Boundary terms in a cluster bound for the two-orbital Kanamori model on the dimerized chain at n = 11/6

Spin-½ electrons move on an infinite one-dimensional lattice with sites A and B in each cell. Each site i also has a second orbital, labelled i′. Each cell's bonds, with the far end's cell offset in brackets, are of two types:
  α (strong): A–B, with t = 1, t′ = 0.5
  β (weak): B–A(1), with t = 0.5, t′ = 0.25
Each site has two bonds.

  H = Σ_bonds [−t T_ij − t′ T_i′j′] + Σ_sites [U d_i + U₂ d_i′ + ε′ n_i′ + U′ n_i n_i′ − J_H(2 S_i·S_i′ + (1/2) n_i n_i′ − P_ii′)],

with T_ij = Σ_σ (c†_iσ c_jσ + h.c.), n_i = n_i↑ + n_i↓, d_i = n_i↑ n_i↓, S_i the spin at i and P_ij = c†_i↑ c†_i↓ c_j↓ c_j↑ + h.c. Here U = 2, U₂ = 2, ε′ = 2, U′ = 1 and J_H = 0.5. There are n = 11/6 electrons per site, or 11/3 per cell, and e is the ground-state energy per site.

Take the cluster A0 B0 A1, with sites numbered 1 to 3 in that order. Sites are named by position, so B1 is site B of cell 1. Which equalities between the means of equivalent operators raise its lower bound on e most, starting from equal weights?

Bounds are rounded outwards (lower ones down, upper ones up). Gaps and percentages come from the printed numbers.

Averaging a ground state over the lattice's symmetries keeps its energy and gives equivalent terms equal means. All sites are equivalent. So if a cluster operator h has the same total coefficient, for each type of term, as one cell of H − μ Σ (n_i + n_i′), then 2e − (11/3)μ = ⟨h⟩, which is at least the lowest level λ of h over all sectors of particle number and Sᶻ. Each bound has its own best μ, and a cluster's means refer to a mixture of the lowest states of h with the right density. The cluster has the bonds α 12, β 23. Equal weights give
  h = −T_12 − 0.5(T_1′2′ + T_23) − 0.25 T_2′3′ + (4/3)(d_1 + d_1′ + d_2 + d_2′ + d_3 + d_3′) + 0.5(n_1 n_1′ + n_2 n_2′ + n_3 n_3′) − (2/3)(S_1·S_1′ + S_2·S_2′ + S_3·S_3′) + (1/3)(P_11′ + P_22′ + P_33′) + (4/3)(n_1′ + n_2′ + n_3′) − μ[(2/3)(n_1 + n_1′ + n_2 + n_2′ + n_3 + n_3′)],
and e ≥ 0.8426 at μ ≈ 2.59. The largest sector has 400 states. Some of the means that should agree are (uncertified)
  d_1 0.297, d_2 0.232, d_3 0.737;
  d_1′ 0.036, d_2′ 0.057, d_3′ 0.010;
  n_1 n_1′ 0.690, n_2 n_2′ 0.718, n_3 n_3′ 0.234;
  S_1·S_1′ 0.047, S_2·S_2′ 0.040, S_3·S_3′ 0.012;
  P_11′ −0.033, P_22′ −0.026, P_33′ −0.149;
  n_1′ 0.625, n_2′ 0.721, n_3′ 0.170;
  n_1 1.195, n_2 1.066, n_3 1.724.

Upper bounds come from trial states. Uncorrelated sites, filled at random so as to minimize just the on-site terms, have energy about 1.6154. A Hartree–Fock state in a tripled cell (local spins up to 0.20 per orbital, a net spin of 0.03 per site, orbital occupations that differ by up to 0.06 on equivalent sites) gives e ≤ 1.2317. Matrix-product states of bond dimension 16, 40 and 100 give e ≤ 1.1663, 1.1362 and 1.1297. A gap is the distance from a lower bound to 1.1297, relative to the energy 1.6154 − 1.1297 = 0.4857 gained over the uncorrelated sites.

If operators F and G are equivalent in the lattice, a multiple of F − G may be added to h, and the best one forces ⟨F⟩ = ⟨G⟩. We write X_ij = Σ_σ (c†_iσ c_jσ + h.c.) n_i,−σ. For the five types of operator whose means disagree most, among simple ones on up to three orbitals, imposing just the most violated relation gives
  n_2′ n_3 − n_2 n_3′, with mean 1.062: e ≥ 0.9030;
  n_2 n_2′ n_3 − n_2 n_3 n_3′, with mean 0.927: e ≥ 0.8839;
  n_3 − n_2, with mean 0.658: e ≥ 0.9203;
  n_2′ − n_3′, with mean 0.551: e ≥ 0.8872;
  d_3 − d_2, with mean 0.505: e ≥ 0.9066.
Each step below makes such trials and keeps the best, reoptimizing all coefficients. An arrow is a translation, and ~ another symmetry.
step | F | G | their sites | ⟨F⟩, ⟨G⟩ before | both after | lower bound | its rise as a share of the starting gap
1 | n_3 | n_2 | A1 ~ B0 | 1.724, 1.066 | 1.341 | 0.9203 | 27%
2 | n_2 n_2′ | n_3 n_3′ | B0 ~ A1 | 0.743, 0.408 | 0.586 | 0.9302 | 3.4%
3 | n_3 d_2 | n_2 d_3 | A1 B0 ~ B0 A1 | 0.446, 0.342 | 0.405 | 0.9463 | 5.6%
4 | n_2 S_3·S_3′ | n_3 S_2·S_2′ | B0 A1 ~ A1 B0 | 0.101, 0.039 | 0.058 | 0.9530 | 2.3%
5 | P_22′ | P_33′ | B0 ~ A1 | −0.035, −0.093 | −0.050 | 0.9553 | 0.8%
6 | X_2′3′ | X_3′2′ | B0 A1 ~ A1 B0 | 0.152, 0.092 | 0.131 | 0.9568 | 0.5%
7 | n_3′ T_23 | n_2′ T_23 | A1 B0 ~ B0 A1 | 0.648, 0.590 | 0.618 | 0.9583 | 0.5%
8 | n_3 S_2·S_3′ | n_2 S_2′·S_3 | A1 B0 ~ B0 A1 | −0.024, −0.046 | −0.033 | 0.9589 | 0.2%
9 | n_1 S_1′·S_2 | n_2 S_1·S_2′ | A0 B0 ~ B0 A0 | 0.003, −0.022 | −0.015 | 0.9609 | 0.7%
10 | n_1′ T_12 | n_2′ T_12 | A0 B0 ~ B0 A0 | 0.671, 0.622 | 0.639 | 0.9611 | 0.1%
11 | X_2′1′ | X_1′2′ | B0 A0 ~ A0 B0 | 0.109, 0.092 | 0.105 | 0.9614 | 0.1%
12 | n_2′ d_2 | n_1′ d_1 | B0 ~ A0 | 0.155, 0.140 | 0.150 | 0.9616 | 0.1%

At step 4 the largest mismatch, 0.084 between n_1′ n_2 and n_1 n_2′, would have gained 0.0005, against 0.0067 for the one kept. Steps 3, 4, 6, 7, 8, 9, 10, 11 and 12 bring in operators that h did not contain. Rounded to three decimals, the final certificate, at μ = 2.569, adds to h
  0.847(n_3 − n_2) + 0.226(n_2 n_2′ − n_3 n_3′) + 0.57(n_3 d_2 − n_2 d_3) + 0.394(n_2 S_3·S_3′ − n_3 S_2·S_2′) + 0.165(P_22′ − P_33′) + 0.105(X_2′3′ − X_3′2′) + 0.101(n_3′ T_23 − n_2′ T_23) + 0.274(n_3 S_2·S_3′ − n_2 S_2′·S_3) + 0.308(n_1 S_1′·S_2 − n_2 S_1·S_2′) + 0.039(n_1′ T_12 − n_2′ T_12) + 0.07(X_2′1′ − X_1′2′) + 0.071(n_2′ d_2 − n_1′ d_1).
With 0, 1, 2, … electrons the lowest levels are about 0.00, −3.29, −5.98, −6.84, −7.28, −7.496, −7.496, −7.14, −6.72, −5.15, −3.68, −1.35, 1.45. The proved minimum gives e ≥ [−7.4964 + 2.569 × 11/3]/2 ≥ 0.9616.

Optimizing the weights of H's terms imposes 14 relations and gives 0.9588. Whole families (on any orbitals, primed or not), with Y_ij = Σ_σ (c†_iσ c_jσ + h.c.)(n_i,−σ − n_j,−σ)², S_ij = ½ c†_i σ c_j + h.c. (σ being the Pauli matrices) and R_kij = c†_k↑ c†_k↓ (c_i↓ c_j↑ + c_j↓ c_i↑) + h.c., add to that:
family | more relations | lower bound | share of that gap closed
+ n_k S_i·S_j | 12 | 0.9626 | 2.2%
+ d_k S_i·S_j | 12 | 0.9625 | 2.2%
+ S_k·S_ij | 12 | 0.9622 | 2.0%
+ S_i·S_j | 2 | 0.9620 | 1.9%
+ R_kij | 12 | 0.9594 | 0.4%
+ d_k T_ij | 12 | 0.9593 | 0.3%
+ n_k T_ij | 12 | 0.9591 | 0.2%
+ n_i d_j | 12 | 0.9591 | 0.2%
+ d_i d_j | 4 | 0.9589 | 0.1%
+ the families on up to two orbitals together | 42 | 0.9624 | 2.1%
+ the families on up to three orbitals together | 118 | 0.9638 | 2.9%
The first eight families' largest mismatches at the optimized weights are n_3 S_2·S_3′ −0.025 against n_2 S_2′·S_3 −0.057; d_3 S_2·S_3′ 0.002 against d_2 S_2′·S_3 −0.011; S_2·S_2′3′ 0.024 against S_3·S_2′3′ 0.003; S_2·S_3′ −0.027 against S_2′·S_3 −0.046; R_3′23 −0.024 against R_2′23 −0.041; d_3 T_2′3′ 0.311 against d_2 T_2′3′ 0.297; n_3′ T_23 0.630 against n_2′ T_23 0.617; n_2′ d_3 0.221 against n_3′ d_2 0.218.
The families n_k n_i n_j, X_ij, n_i n_j, P_ij, T_ij and Y_ij, with 28 relations in all, gain next to nothing alone and have no row. The last row took 14 s from a warm start, and the twelve chosen relations reach 98% of its gain over their starting point.

The gap 0.1659 of the best bound splits among the terms of H by the difference of their uncertified means:
term | coefficient per site | mean in the bound | in the best trial state | part of the gap
d_i | 2 | 0.394 | 0.388 | −0.012
d_i′ | 2 | 0.016 | 0.011 | −0.010
n_i n_i′ | 0.75 | 0.608 | 0.601 | −0.005
S_i·S_i′ | −1 | 0.039 | 0.053 | −0.014
P_ii′ | 0.5 | −0.046 | −0.049 | −0.002
n_i′ | 2 | 0.503 | 0.504 | 0.002
T_ij on α bonds | −0.5 | 1.237 | 1.152 | 0.043
T_i′j′ on α bonds | −0.25 | 0.920 | 0.901 | 0.005
T_ij on β bonds | −0.25 | 1.224 | 0.747 | 0.119
T_i′j′ on β bonds | −0.125 | 0.813 | 0.493 | 0.040

Result: 0.9638 ≤ e ≤ 1.1297, a gap of 34%. The lower bound comes from adding the families on up to three orbitals together, by a separate certificate that is not shown. The best mean-field energy found, 1.2317, is too high by 0.1020 to 0.2679.